Branching on symmetry in a 2-RDM bound: 5 electrons in 5 orbitals of the thioformyl radical with its C–S bond stretched to 1.75 Å

The thioformyl radical (CHS, SMILES [CH]=S), with its C–S bond stretched from 1.56 to 1.75 Å. It lies in the xy plane. We keep 5 electrons in 5 localized ROHF/6-31G orbitals of the doublet, and freeze the other 18. Filled in the mean field: 1 = σ(C–S), 2 = π(C–S). Half filled: 3 = π*(C–S). Empty: 4 = σ*(C–S), 5 = πz*(C–S).

H = Σ h_pq E_pq + ½ Σ (pq|rs)(E_pq E_rs − δ_qr E_ps), where E_pq = a_p†a_q + b_p†b_q, and a and b annihilate up and down electrons. Our bounds are for this finite model, defined by these rounded integrals, with h_pq = h_qp, (pq|rs) = (qp|rs) = (rs|pq) and all others zero. All energies are in millihartree.
h11 = −2625, h22 = −1899, h33 = −1866, h44 = −1748, h55 = −1894, h12 = −5, h13 = 20, h14 = −91, h23 = −109, h24 = −46, h34 = −39
(11|11) = 621, (11|22) = 395, (11|33) = 440, (11|44) = 527, (11|55) = 454, (22|22) = 430, (22|33) = 319, (22|44) = 391, (22|55) = 331, (33|33) = 527, (33|44) = 406, (33|55) = 439, (44|44) = 498, (44|55) = 425, (55|55) = 472
(12|12) = 34, (13|13) = 33, (14|14) = 124, (15|15) = 31, (23|23) = 69, (24|24) = 21, (25|25) = 12, (34|34) = 32, (35|35) = 30, (45|45) = 27
(11|12) = 5, (11|13) = −14, (11|14) = 71, (11|23) = 39, (11|24) = 18, (11|34) = 8, (22|12) = −15, (22|13) = −14, (22|14) = −41, (22|23) = −46, (22|24) = 16, (22|34) = 21, (33|12) = 27, (33|13) = 36, (33|14) = 91, (33|23) = 96, (33|34) = −23, (44|12) = −2, (44|13) = −18, (44|14) = 37, (44|23) = 13, (44|24) = 11, (44|34) = 5, (55|12) = 9, (55|13) = 9, (55|14) = 76, (55|23) = 53, (55|24) = 5, (55|34) = −14
(12|13) = 18, (12|14) = 16, (12|23) = 14, (12|24) = −14, (12|34) = 14, (13|14) = 18, (13|23) = 23, (13|24) = 6, (13|34) = 9, (14|23) = 64, (14|24) = −3, (14|34) = −27, (15|25) = 6, (15|35) = 14, (15|45) = 19, (23|34) = −20, (24|34) = 1, (25|35) = 8, (25|45) = 5, (35|45) = 7

We want a narrow window on the energy E of the lowest doublet. Does symmetry help more than further positivity conditions? The variational 2-RDM (two-electron reduced density matrix) lower bound, or bootstrap, is a semidefinite program. Its unknowns are the one- and two-body moments (expectation values), and it minimizes ⟨H⟩ under conditions that the true state meets. The moments that it finds, the minimizer, need not be those of any state. They can be taken real, and averaged over spin rotations and the changes of orbitals' signs that leave H unchanged. For an open shell, averaging over rotations makes the program smaller but the bound weaker. We start with the sum rules ⟨N⟩ = 5, ⟨E_pq N⟩ = 5⟨E_pq⟩ and ⟨S²⟩ = ¾, and with ⟨O†O⟩ ≥ 0 for every O that removes two electrons (the P condition), adds two (Q) or moves one (G). Our plan from the start is to branch on a symmetry. In the first step we compare that with some cheap conditions, and then we set a target for the gap. At each later step we try further conditions, going on to larger ones, up to a limit, if none gains much. We shortlist them by their results, and from that list keep the cheapest that meets the target, or else the cheapest that gains at least nine tenths as much as the best.

For orbital 1, say, n1 = E11, m1 = 2 − n1, q1 = n1 − 1, S1 is its spin, and z1, s1 and d1 project on zero, single and double occupation. A configuration lists the number of electrons in each orbital. The upper bound comes from a trial state, here the lowest doublet eigenvector, at −6955.947. Its main configurations, with their weights rounded down, are 22100 97.4%, 11210 0.69%, 21200 0.53%, 02120 0.52%, 21110 0.28%, 21002 0.18%. Numbers are computed in floating point unless they are called proved. Proved bounds are rounded outwards. Unproved energies and gains can be off by 1 in their last digit, as we round them so that they add up. Working uses the printed numbers, an expectation value given without working uses the unrounded moments, and a 0 may be a small number rounded.

Step 1. P, Q and G give −6963.016, which leaves a gap of 7.069. We show a few of the moments, rounded, in units of 10⁻⁴. We mostly pick ones that differ a lot from the trial state's, or that a test below depends on.
moment | meaning | trial state | minimizer
n5 | electrons in πz*(C–S) | 74 | 922
q3 | excess electrons in π*(C–S) | 95 | −377
s3 | π*(C–S) singly occupied | 9845 | 9463
m1n4 | holes in σ(C–S) times electrons in σ*(C–S) | 299 | 468
m1n5 | holes in σ(C–S) times electrons in πz*(C–S) | 38 | 462
E32 | an electron from π(C–S) to π*(C–S) | 717 | 1082
E41E32 | electrons from σ(C–S) to σ*(C–S) and from π(C–S) to π*(C–S) | −1152 | −1421
Against the trial state, the minimizer changes the terms of H that move no electrons by +20.28. Among the others, it saves most on moving an electron from π(C–S) to π*(C–S) (−7.75), then two electrons from σ(C–S) and π(C–S) to π*(C–S) and σ*(C–S) (−3.75), then an electron from σ(C–S) to σ*(C–S) (−3.10).

To find the numbered tests, we scan thousands of simple inequalities at the minimizer, and pick a few that it breaks, favouring short ones with a large estimated gain. For contrast, we sometimes add one that it meets.

(1) An odd number of electrons in σ(C–S), σ*(C–S) and πz*(C–S) leaves a net spin. With Y = m1 − n4 − n5 + 1 and T = S1 + S4 − S5, Y + 2Tz is odd, so its square is at least 1, and averaging over rotations gives 3Y² + 4T² ≥ 3.
⟨Y²⟩ = ⟨1 + 3 m1 − n4 − n5 + 2 z1 + 2 d4 + 2 d5 − 2 m1n4 − 2 m1n5 + 2 n4n5⟩ = 10000 + 3(283) − 315 − 922 + 2(110) + 2(102) + 2(178) − 2(468) − 2(462) + 2(346) = 9224
⟨T²⟩ = ⟨¾ s1 + ¾ s4 + ¾ s5 + 2 S1·S4 − 2 S1·S5 − 2 S4·S5⟩ = ¾(64) + ¾(111) + ¾(565) + 2(−58) − 2(−12) − 2(51) = 361
⟨3Y² + 4T² − 3⟩ = 3(9224) + 4(361) − 30000 = −884, which is impossible. The trial state gives 55.

Erdahl's T1 condition is ⟨O†O + OO†⟩ ≥ 0 for any sum O of products of three annihilators. The three-body terms cancel. T2 is like T1, but for products of a creator followed by two annihilators. Braces limit O to some orbitals. Three sets in braces give the orbitals for each of O's three factors. Doublet or quartet limits O to that spin. We can ask that a few orbitals have a positive reduced density matrix, with only the electron numbers and spins that the other orbitals can complete. Its higher moments are new unknowns, shared with any other condition on those orbitals.
A condition's cost is its number of Lagrange multipliers: one for an equation or inequality, and r(r + 1)/2 for each spin block with r rows, which makes 1000 for P, Q and G. Its least eigenvalue is that of its matrix at the current minimizer, in the moments' units, with a row for each distinct product of operators. Its gain is the rise in the bound when we add it and solve again. A density matrix has a row for each allowed state. Higher moments are chosen to make the least eigenvalue as large as possible, even where kept conditions share them.
To search for good orbitals for a type of condition, we estimate the gains of many choices, solve with up to three of the most promising, and list the best. Other candidates may just take the orbitals of a numbered test. In all we solve with 8 conditions, and list 5.
condition | cost | least eigenvalue | gain
(1) alone | 1 | – | 0.276
quartet T2 on {1,3,4} | 45 | −37 | 0.843
quartet T1 | 55 | −34 | 0.714
density matrix of {1,4,5} | 103 | −5.9 | 1.347
doublet T1 on {1,4}{1,5}{1,2,3} | 171 | −86 | 1.309

Now consider symmetry. Every term of H changes the number of electrons in {5} by an even amount, so an eigenstate can be taken to have a definite parity there, which is that of the number of singly occupied orbitals.
{5} is even in the trial state, which requires −s5 = 0. The minimizer has ⟨−s5⟩ = −565, which shows that it mixes in the other parity.

We can add the density matrix of such a set with both parities, or branch: solve once with only its even states and once with only its odd ones, and take the lower of the two bounds.
orbitals | both parities | even | odd | gain
{5} | −6963.016 | −6961.644 | −6941.370 | 1.372
As planned, we branch on {5}, which gains more than the best of the conditions above, though we put a low cap on their cost. Adding all of T1 instead would gain 4.899 at a cost of 875. The odd branch is already above the trial state, so only the even one needs more work, and its gap is 5.697. We set a target of 0.5. From now on, a density matrix keeps only the states that can occur in that branch.

Step 2.
moment | meaning | trial state | minimizer
n5 | electrons in πz*(C–S) | 74 | 338
z1 | σ(C–S) empty | 61 | 99
m1m2 | holes in σ(C–S) times holes in π(C–S) | 72 | 288
m2n5 | holes in π(C–S) times electrons in πz*(C–S) | 63 | 469
E31E42 | electrons from σ(C–S) to π*(C–S) and from π(C–S) to σ*(C–S) | 441 | 230

The negative eigenvalues of the whole T2 matrix, over spin orbitals, add up to −4537 in those units, with most weight on products of the orbitals 1†25 (6%), 2†14 (5%), 1†15 (5%) and 5†14 (4%).

(2) An orbital that is empty or doubly occupied acts as a spin ½ (Anderson's pseudospin), which adding a pair flips. W = ¼[(n1 − 1)(n2 − 1) + (E12² + E21²)] is a product of the pseudospins of σ(C–S) and π(C–S). It is ¼ or −¾ if neither is singly occupied, and otherwise 0. So W ≤ ¼(1 − s2).
⟨¼(1 − s2) − W⟩ = ⟨¼ m1 + ½ z2 − ¼ m1m2 − ½ E21²⟩ = ¼(254) + ½(62) − ¼(288) − ½(78) = −16.5, which is impossible. The trial state gives 18. Mixing in 16.5/34.5 ≈ 48% of the trial state would repair it, so alone it can close at most that much of the gap.

(3) The spin of σ*(C–S) can couple to σ(C–S) only while that holds one electron, and S1·S4 is −¾ in a singlet and ¼ in a triplet. So S1·S4 ≥ −¾ s1.
⟨¾ s1 + S1·S4⟩ = ¾(55) + (−56) = −14.75, which is impossible. The trial state gives 12.2.

T2′ extends T2 by letting each of its two squares add its own single annihilators, on any of the same orbitals, to O.
We solve with 17 conditions, and list 9.
condition | cost | least eigenvalue | gain
(2) alone | 1 | – | 0.078
density matrix of {1,4} | 15 | −2.5 | 0.178
(3) for every choice of orbitals | 20 | – | 0.170
(2) for every choice of orbitals | 20 | – | 0.078
density matrix of {1,4,5} | 38 | −6.3 | 0.912
quartet T2 on {1,3,4} | 45 | −28 | 0.678
density matrix of {1,2,4} | 102 | −5.1 | 1.284
T2′ on {1,2}†{4}{1,2} | 115 | −48 | 0.750
quartet T2 on {1,2,4}†{1,3,4}{2,3,4} | 171 | −36 | 1.457
We keep quartet T2 on {1,2,4}†{1,3,4}{2,3,4}, and the gap falls to 4.240.

Step 3.
moment | meaning | trial state | minimizer
n5 | electrons in πz*(C–S) | 74 | 327
m2n5 | holes in π(C–S) times electrons in πz*(C–S) | 63 | 407
S1·S3 | spin correlation of σ(C–S) and π*(C–S) | −1 | 22
S2·S4 | spin correlation of π(C–S) and σ*(C–S) | 14 | 31
E41E32 | electrons from σ(C–S) to σ*(C–S) and from π(C–S) to π*(C–S) | −1152 | −1372

The negative eigenvalues of T1 add up to −1044, led by 235 (18%), 134 (10%), 225 (8%) and 334 (7%). Those of T2 add up to −3325, led by 5†14 (6%), 1†25 (5%), 1†15 (4%) and 2†13 (4%).

(4) Let T = S1 + S4, the spin of σ(C–S) and σ*(C–S), and R = S − T. They must couple to spin ½, so T·S = ½(S² + T² − R²) is 0 if T² = 0, and otherwise has these ranges: T² = ¾, −¼ to ¾; T² = 2, −½ to 1. So T² − T·S ≥ 0.
⟨T·R⟩ = ⟨S1·S2 + S1·S3 + S1·S5 + S2·S4 + S3·S4 + S4·S5⟩ = 1 + 22 + 0 + 31 + (−9) + 0 = 45
With T·S = T² + T·R, ⟨T² − T·S⟩ = ⟨−T·R⟩ = −45, which is impossible. The trial state gives 11.1. So alone it can close at most 45/56.1 ≈ 80% of the gap.

(5) An odd number of electrons in π(C–S), π*(C–S) and πz*(C–S) leaves a net spin. With Y = m2 − q3 − n5 and T = S2 + S3 + S5, Y + 2Tz is odd, so 3Y² + 4T² ≥ 3.
⟨Y²⟩ = ⟨1 + m2 + n5 + 2 z2 − s3 + 2 d5 − 2 m2q3 − 2 m2n5 + 2 q3n5⟩ = 10000 + 351 + 327 + 2(52) − 9764 + 2(163) − 2(42) − 2(407) + 2(−209) = 28
⟨T²⟩ = ⟨¾ s2 + ¾ s3 + ¾ s5 + 2 S2·S3 + 2 S2·S5 + 2 S3·S5⟩ = ¾(247) + ¾(9764) + ¾(0) + 2(−74) + 2(0) + 2(0) ≈ 7360
⟨3Y² + 4T² − 3⟩ = 3(28) + 4(7360) − 30000 = −476, which is impossible. The trial state gives 184. So alone it can close at most 476/660 ≈ 72% of the gap.

We solve with 12 conditions, and list 9.
condition | cost | least eigenvalue | gain
(4) alone | 1 | – | 0.259
(5) alone | 1 | – | 0.237
(4) for every choice of orbitals | 10 | – | 0.259
(5) for every choice of orbitals | 10 | – | 0.323
T1 on {2,3,5} | 37 | −50 | 0.543
T2′ on {2}†{1}{4} | 37 | −20 | 0.092
density matrix of {1,2,3} | 102 | −7.2 | 0.775
density matrix of {1,2,4} | 102 | −3.6 | 0.501
T1 on {5}{1,2,3,4}{1,2,3,4} | 157 | −63 | 1.904
We keep T1 on {5}{1,2,3,4}{1,2,3,4}, and the gap falls to 2.336.

Step 4.
moment | meaning | trial state | minimizer
n5 | electrons in πz*(C–S) | 74 | 202
q3 | excess electrons in π*(C–S) | 95 | −8
n4n5 | electrons in σ*(C–S) times electrons in πz*(C–S) | 2 | 154
E41E32 | electrons from σ(C–S) to σ*(C–S) and from π(C–S) to π*(C–S) | −1152 | −1245
E51E53 | electrons from σ(C–S) to πz*(C–S) and from π*(C–S) to πz*(C–S) | −241 | −680
Against the trial state, the minimizer changes the terms of H that move no electrons by +3.28. Among the others, it saves most on moving two electrons from σ(C–S) and π*(C–S) to πz*(C–S) (−1.23), then two electrons from σ(C–S) and π(C–S) to π*(C–S) and σ*(C–S) (−1.09), then a pair from σ(C–S) to σ*(C–S) (−0.73).

The negative eigenvalues of T1 add up to −180, led by 134 (35%), 334 (13%), 255 (11%) and 133 (8%). Those of T2 add up to −1124, led by 1†25 (6%), 1†13 (5%), 4†14 (5%) and 3†34 (5%).

(6) W = 3 S1·S4 − 5 S1·S3 vanishes unless σ(C–S) has an unpaired electron. If only orbital 4 has one too, W ≥ −9/4, and if only 3 has, W ≥ −5/4. If both have, W is −½ in the quartet and −3 or 4 in the doublets. So W ≥ −3 s1.
⟨3 s1 + 3 S1·S4 − 5 S1·S3⟩ = 3(82) + 3(−54) − 5(12) = 24, so it holds. The trial state gives 103.

We solve with 16 conditions, and list 8.
condition | cost | least eigenvalue | gain
T1 on {1,3,4} | 37 | −6.4 | 0.025
quartet T2 on {1,3,4} | 45 | −2.5 | 0.037
density matrix of {1,3,4} | 102 | −2.0 | 0.386
density matrix of {1,2,3} | 102 | −0.55 | 0.022
T1 on {1,3,4,5} | 220 | −24 | 0.270
density matrices of {1,2,3}, {1,2,4} and {1,3,4} | 306 | −2.0 | 0.717
density matrix of {1,2,3,4} | 420 | −2.6 | 2.267
T2′ on {1,3,4}†{1,3}{1,4} | 423 | −14 | 0.160
The last addition has cut the gain of the density matrix of {1,2,3} from 0.775 to 0.022. We keep the density matrix of {1,2,3,4}, and the gap falls to 0.069.

That meets the target. Without branching, the same additions and the density matrix of {5} with both parities would leave 0.093. For comparison, the even branch would leave 1.550 with all of T1 at a cost of 875, or 0.193 with all of T2′ at a cost of 10455.

For the member of the multiplet with Sz = S, which S₊ annihilates, instead of the average over rotations, P, Q and G alone would cost 2795 and leave an energy gap of 2.229.

For the conditions that we kept, the Lagrange multipliers write H as a constant plus terms with nonnegative expectation values (a sum-of-squares certificate, too long to print). Rounding them and the trial state, checking in exact arithmetic and rounding the result outwards proves that the odd branch is at least −6941.370, and that −6956.016 ≤ E ≤ −6955.946.
Evaluating the certificate in the trial state shows where the remaining gap is, rounded so as to add up: 0.022 in P, 0.009 in Q, 0.023 in G and 0.015 in the density matrix of {1,2,3,4}. The other conditions have under 0.001 each.